Slowest relaxation of exchange of quanta between equally spaced levels

N particles react by
A + C ⇌ 2B, k = 1 forward, 9 back
at rates k·nn′/N, or k·n(n − 1)/N for like reactants. Bound the master equation's least nonzero decay rate Δ, over all compositions, as N → ∞.

Write dp/dt = −Hp/N. Detailed balance holds at A:B:C = 3:1:3, so H is similar to a sum of positive terms hᵢⱼ, one for each pair of particles. It conserves n(B) + 2n(C). Two particles: H = [[1,−18], [−1,18]] on AC,BB; and H = 0 on any other pair. So a pair term has norm 19.

Upper bounds. The fractions obey a′ = −ac + 9b², b′ = 2ac − 18b², c′ = −ac + 9b². Near an equilibrium, linear observables are eigenfunctions up to an error of order 1/√N, so each nonzero eigenvalue x of the linearized dynamics is at least Δ. Among the species present, its matrix is minus the Jacobian. For absent species it is instead minus the rate matrix of one such particle in that background, which counts as lost when a reaction leaves two of them. A search for equilibria with low x gave these examples. By composition A:B:C,
1:0:0 has [[0,0,0], [0,0,0], [0,0,1]], x²(x − 1) = 0, so Δ ≤ 1.
0:0:1 has [[1,0,0], [0,0,0], [0,0,0]], x²(x − 1) = 0, so Δ ≤ 1.
36:2:1 has [[1,−36,36], [−2,72,−72], [1,−36,36]]/39, x²(39x − 109) = 0, so Δ ≤ 109/39.
3:1:3 has [[3,−18,3], [−6,36,−6], [3,−18,3]]/7, x²(x − 6) = 0, so Δ ≤ 6.
3:2:12 has [[12,−36,3], [−24,72,−6], [12,−36,3]]/17, x²(17x − 87) = 0, so Δ ≤ 87/17.

Lower bounds. H² sums products of pair terms that coincide (≥ 0), share one particle (T) or are disjoint (R ≥ 0). If T + tR ≥ κH for n particles and some fixed t, averaging over the n-subsets of N particles gives T + tR(n − 3)/(N − 3) ≥ κH(N − 2)/(n − 2). For large N the left side is at most H², so Δ ≥ κ/(n − 2). For n = 3, κ is the least generalized eigenvalue away from the zero mode. On the classes of connected states on which H acts, leaving out repeated spectra:
AAC,ABB: H = [[2,−18], [−2,18]], T = [[2,−18], [−2,18]], κ = 1
ABC,BBB: H = [[1,−54], [−1,54]], T = [[36,−1944], [−36,1944]], κ = 36
So Δ ≥ 1.

Lower bounds on Δ as n grows. Knabe's version uses only the n-particle gap ε and the pair term's norm, and the other columns are κ/(n − 2):
n | largest matrix | gap ε of H ≥ | Knabe (ε − 19)/(n − 2) | t = 0 | t = 1 | t = 100 | seconds
3 | 2 | 20 | 1 | 1 | 1 | 1 | 0.03
4 | 3 | 21 | 1 | 1 | 1 | 1 | 0.04
5 | 3 | 22 | 1 | 1 | 1 | 1 | 0.05
7 | 4 | 24 | 1 | 1 | 1 | 1 | 0.08
10 | 6 | 27 | 1 | 1 | 1 | 1 | 0.1
15 | 8 | 32 | 1 | 1 | 1 | 1 | 0.2
25 | 13 | 42 | 1 | 1 | 1 | 1 | 0.3

So Δ = 1 exactly. A worst state (uncertified) at n = 25, t = 100 has mean composition 94:4:2%, against 100:0:0% for the nearest tied best equilibrium above.